The vertical singlet–triplet gap of phenylacetylene, by partitioning

Phenylacetylene, C₈H₆, is the planar ring C(CCH)–CH–CH–CH–CH–CH, numbered 1 to 6 in that order, with C7–C8 on C1. The ring atoms lie on a circle in the yz plane, with z pointing from its centre to C1 and numbers increasing from +z towards +y, and outside bonds are radial. Its bonds, and their symmetric copies, are C1–C2 = 1.41, C2–C3 = 1.40, C3–C4 = 1.40, C1–C7 = 1.43, C7–C8 = 1.21 and C–H = 1.09 Å. Ĥ is the Coulomb Hamiltonian of 8 π electrons (46 more are frozen) in 8 orbitals: π₁² π₂² π₃² π₄² of Hartree–Fock (RHF) in cc-pVDZ, and the 4 virtual π combinations closest to the STO-3G space. Its rounded integrals define a finite-basis problem, not the continuum one. Energies are in mEh, with totals counted from E(RHF) = −306.400 Eh. The Fock levels are π₁ −520 (24% on C1), π₂ −425 (34% on C7), π₃ −343, π₄ −317, π₅ 192, π₆ 232, π₇ 373 (28% on C7) and π₈ 489 (24% on C1). Percentages are uncertified weights of orbitals on atoms and, below, of vectors in excitations i → a of the RHF determinant (only the largest are listed). The active orbitals are then relaxed to minimize the mean energy of the two states below (CASSCF), and keep their names.

Bound G = E(triplet) − E(singlet) between the lowest states of each spin in these orbitals (labels in C₂v), from growing sets of perturbatively selected configurations. Bounds are rounded outwards. Widths are taken from the printed bounds; other table entries, intermediate steps and diagnostics use unrounded values.

As an exception, the bounds on G come from the printed bounds on the two energies. The Ritz bound U is rounded up.

Each set starts from the heaviest configuration in its spin's lowest state, as found by an untimed diagonalization. The kept configurations give a Ritz bound U, with residual r. Replacing Ĥ's block among the others by anything smaller gives a lower bound, as a small Schur complement. Two choices are a flat floor q, and a scaled diagonal U + κ(D − U), with D each configuration's mean energy. The best q and κ are found from that whole block, and proved by Cholesky factorizations. For small r, the scaled bound is usually about U − e₂/κ, where e₂ = Σr²/(D − U) is the second-order correction.

The singlet (924 ¹A₁ states) starts from RHF's occupations. Its largest second-order terms are 11.6 (π₃ π₄ → π₅ π₆), 11.1 (π₃² → π₆²) and 6.30 (π₄² → π₅²). With a residual norm of 259.60 and q = 171, the flat bound is 86.76 − √(84.24² + 259.60²) ≈ −186.2.
kept | ms | U | ‖r‖ | q | flat bound | e₂ | κ | scaled bound | state that limits κ
1 | 640 | 2.6 | 260 | 171 | −186.2 | 85.8 | 0.26 | −171.4 | 23% π₄² → π₅²
5 | 510 | −25.0 | 239 | 190 | −185.4 | 58.5 | 0.32 | −156.8 | 14% π₂ π₄ → π₅²
20 | 570 | −60.7 | 181 | 192 | −166.4 | 28.6 | 0.37 | −132.4 | 16% π₂ π₄ → π₅²
68 | 570 | −86.3 | 103 | 255 | −125.4 | 6.87 | 0.47 | −103.3 | 2.7% π₂ π₃² π₄ → π₅² π₆²
179 | 620 | −92.0 | 64.4 | 270 | −108.5 | 2.36 | 0.53 | −97.2 | 3.2% π₁ π₄² → π₆² π₇
416 | 1000 | −94.49 | 31.0 | 307 | −97.64 | 0.494 | 0.64 | −95.34 | 3.4% π₁ π₄² → π₆² π₇
With 179 kept, the scaled bound is 2.1 under the uncertified −95.072, and the flat one 13. Plain U − e₂ is no bound: with 1 kept it gives −83.2, above that −95.072.

The triplet (1176 ³A₁ states) starts from π₄ → π₅. Left outside is a state that is 80% π₃ → π₆, too low for a useful κ. With a residual norm of 260.06 and q = 70, the flat bound is 119.32 − √(49.32² + 260.06²) ≈ −145.4.
kept | ms | U | ‖r‖ | q | flat bound | e₂ | κ | scaled bound | state that limits κ
1 | 480 | 168.7 | 260 | 70 | −145.4 | – | – | – | 80% π₃ → π₆
6 | 830 | 125.9 | 249 | 185 | −101.0 | 80.2 | 0.14 | −76.9 | 28% π₁ → π₅
23 | 1200 | 95.8 | 213 | 190 | −86.0 | 48.4 | 0.20 | −48.3 | 27% π₃ π₄ → π₅ π₆
88 | 990 | 58.4 | 146 | 247 | −42.6 | 17.7 | 0.35 | 3.7 | 32% π₃ π₄ → π₅ π₆
221 | 970 | 42.1 | 93.2 | 444 | 14.4 | 5.95 | 0.50 | 28.0 | 2.2% π₁ π₂ π₄ → π₆² π₇
534 | 2000 | 36.3 | 52.1 | 781 | 31.9 | 1.62 | 0.62 | 33.3 | 2.0% π₂² π₄ → π₆² π₈
With 221 kept, the scaled bound is 6.3 under the uncertified 34.292, and the flat one 20. Plain U − e₂ is no bound: with 6 kept it gives 45.7, above that 34.292. Ignoring the signs outside the kept 221, as Gershgorin's discs do, would cut κ from 0.50 to −0.82.

Factorizations show that no other symmetry of either spin in this space falls below its bound. Row by row, with the better lower bound, G lies in [−148.0, 340.1], [−51.9, 282.7], [12.4, 228.2], [90.0, 161.7], [120.0, 139.3] and [127.79, 131.64]. The last is [3.47, 3.59] eV, with a width of 3.0% of the uncertified |G| = 129.4 mEh. In this space the singlet is lower, as row 3 is the first to show.